Moment bounds for a tetrahedron of two-orbital ions with four electrons

The cluster has eight orbitals and four electrons, with model parameters in eV:
- ions A, B, C and D: orbitals a and b at ε = 0, with b raised by 0.5; U = 3, J = 0.7
Each atom has Σ εᵢnᵢ + U Σ nᵢ↑nᵢ↓, plus Kanamori's (U − 5J/2)nᵢnⱼ − 2J Sᵢ·Sⱼ + J(c†ᵢ↑c†ᵢ↓cⱼ↓cⱼ↑ + h.c.) for each pair of its orbitals. The hopping −t Σσ (c†ᵢσ cⱼσ + h.c.) has t = 0.8 for A(a)–B(a), B(a)–C(a), C(a)–D(a), A(a)–D(a), A(a)–C(a) and B(a)–D(a); t = 0.4 for A(b)–B(b), B(b)–C(b), C(b)–D(b), A(b)–D(b), A(b)–C(b) and B(b)–D(b).

E(S) is this finite model's lowest energy with total spin S. Do high-degree operators on single atoms or bilinears between atoms give the better lower bound?

Bounds are rounded outwards (lower ones down, upper ones up, after a tiny safety margin that can shift even round values). Gaps and percentages come from the printed numbers.

Writing n(s) for n electrons with spin s, the interacting atoms have these lowest energies at and near their fillings:
- A, B, C and D: 0(0) at 0; 1(1/2) at 0; 2(0) at 2.640; 2(1) at 1.4

Without hopping, a lowest state has 1(1/2) on A, 1(1/2) on B, 1(1/2) on C and 1(1/2) on D, at 0. With it, numerical eigenvectors give E(0) ≤ −4.1940, E(1) ≤ −3.0236 and E(2) ≤ −0.9122. For certified lower bounds we minimize ⟨H⟩ over symmetric moments that make ⟨X†Y⟩ positive semidefinite for X and Y in one list for the whole cluster, in a state annihilated by Σnᵢ − 4, by the total Sᶻ − S and S⁺, and by operators that lead to an impossible sector. The list always has 1, c, c† and the bilinears within each atom.

One route adds the bilinears between atoms, which gives the D, Q and G conditions. The other makes each interacting atom's density matrix positive, and adds the spin-½ parts of its cubic operators c†cc and quintic ones c†c†ccc, with adjoints, in which just one orbital, a hopping one, appears an odd number of times. For example, with A's orbitals numbered in order, the commutator of c₁↑ with that atom's energy is 3n₁↓c₁↑ + 0.9n₂↑c₁↑ + 1.6n₂↓c₁↑ − 0.7S⁻₂c₁↓ + 0.7c†₁↓c₂↓c₂↑. Spin dressing adds Sᶻc↑ + S⁻c↓, with an ion's spin and another atom's hopping electron.

constraints | moments for each S | seconds | E(0) ≥ | E(1) ≥ | E(2) ≥ | gap/|E(0)|
atomic density matrices | 27, 51, 51 | 0.3 | −6.201 | −4.701 | −1.501 | 48%
those + cubic | 55, 107, 107 | 0.4 | −4.462 | −3.457 | −1.153 | 6.4%
those + cubic + quintic | 115, 227, 227 | 1.1 | −4.2681 | −3.314 | −1.153 | 1.8%
DQG | 55, 116, 116 | 0.6 | −4.2588 | −3.0742 | −0.9505 | 1.5%
DQG + atomic density matrices | 58, 121, 121 | 0.6 | −4.2588 | −3.0742 | −0.9505 | 1.5%
both routes | 138, 281, 281 | 2.2 | −4.2151 | −3.0619 | −0.9320 | 0.50%
both + spin dressing | 172, 355, 355 | 4.1 | −4.2117 | −3.0617 | −0.9319 | 0.42%

For the singlet, which hopping takes down to −4.19 eV, the two routes do about equally well. The trial states put the triplet 1170.4 meV above the singlet, and the table proves at least 1132.3 meV. These are some uncertified optimal moments for S = 0, each rounded on its own, where a hop is Σσ (c†c + h.c.).

mean of | first row | with cubic | DQG | last row | trial state, symmetrized
electrons in A(a) | 0.500 | 0.542 | 0.505 | 0.503 | 0.500
electrons in A(b) | 0.500 | 0.458 | 0.495 | 0.497 | 0.500
spin squared on A | 0.750 | 0.699 | 0.717 | 0.709 | 0.707
hop A(a)–B(a) | 1.000 | 0.942 | 0.938 | 0.944 | 0.947
hop A(b)–B(b) | 1.000 | 0.863 | 0.884 | 0.894 | 0.900
spin product of A and B | −0.250 | −0.233 | −0.239 | −0.236 | −0.236

Scaling every hopping changes the comparison as follows, leaving out rows with a trial energy above −0.005 eV.

S | factor | E(S) ≤ | with cubic | gap | DQG | gap
0 | 0.25 | −0.1590 | −0.295 | 86% | −0.1647 | 3.6%
0 | 0.5 | −0.9731 | −1.343 | 38% | −1.105 | 14%
0 | 2 | −11.0975 | −11.291 | 1.7% | −11.1227 | 0.23%
0 | 4 | −25.2996 | −25.425 | 0.50% | −25.3097 | 0.040%
1 | 0.25 | −0.1109 | −0.1853 | 67% | −0.1123 | 1.3%
1 | 0.5 | −0.7150 | −1.054 | 47% | −0.7841 | 9.7%
1 | 2 | −8.4399 | −8.669 | 2.7% | −8.4584 | 0.22%
1 | 4 | −19.5284 | −19.650 | 0.62% | −19.5367 | 0.043%
2 | 0.5 | −0.0104 | −0.0773 | 643% | −0.0117 | 13%
2 | 2 | −3.4474 | −3.556 | 3.2% | −3.4677 | 0.59%
2 | 4 | −9.0358 | −9.0591 | 0.26% | −9.0455 | 0.11%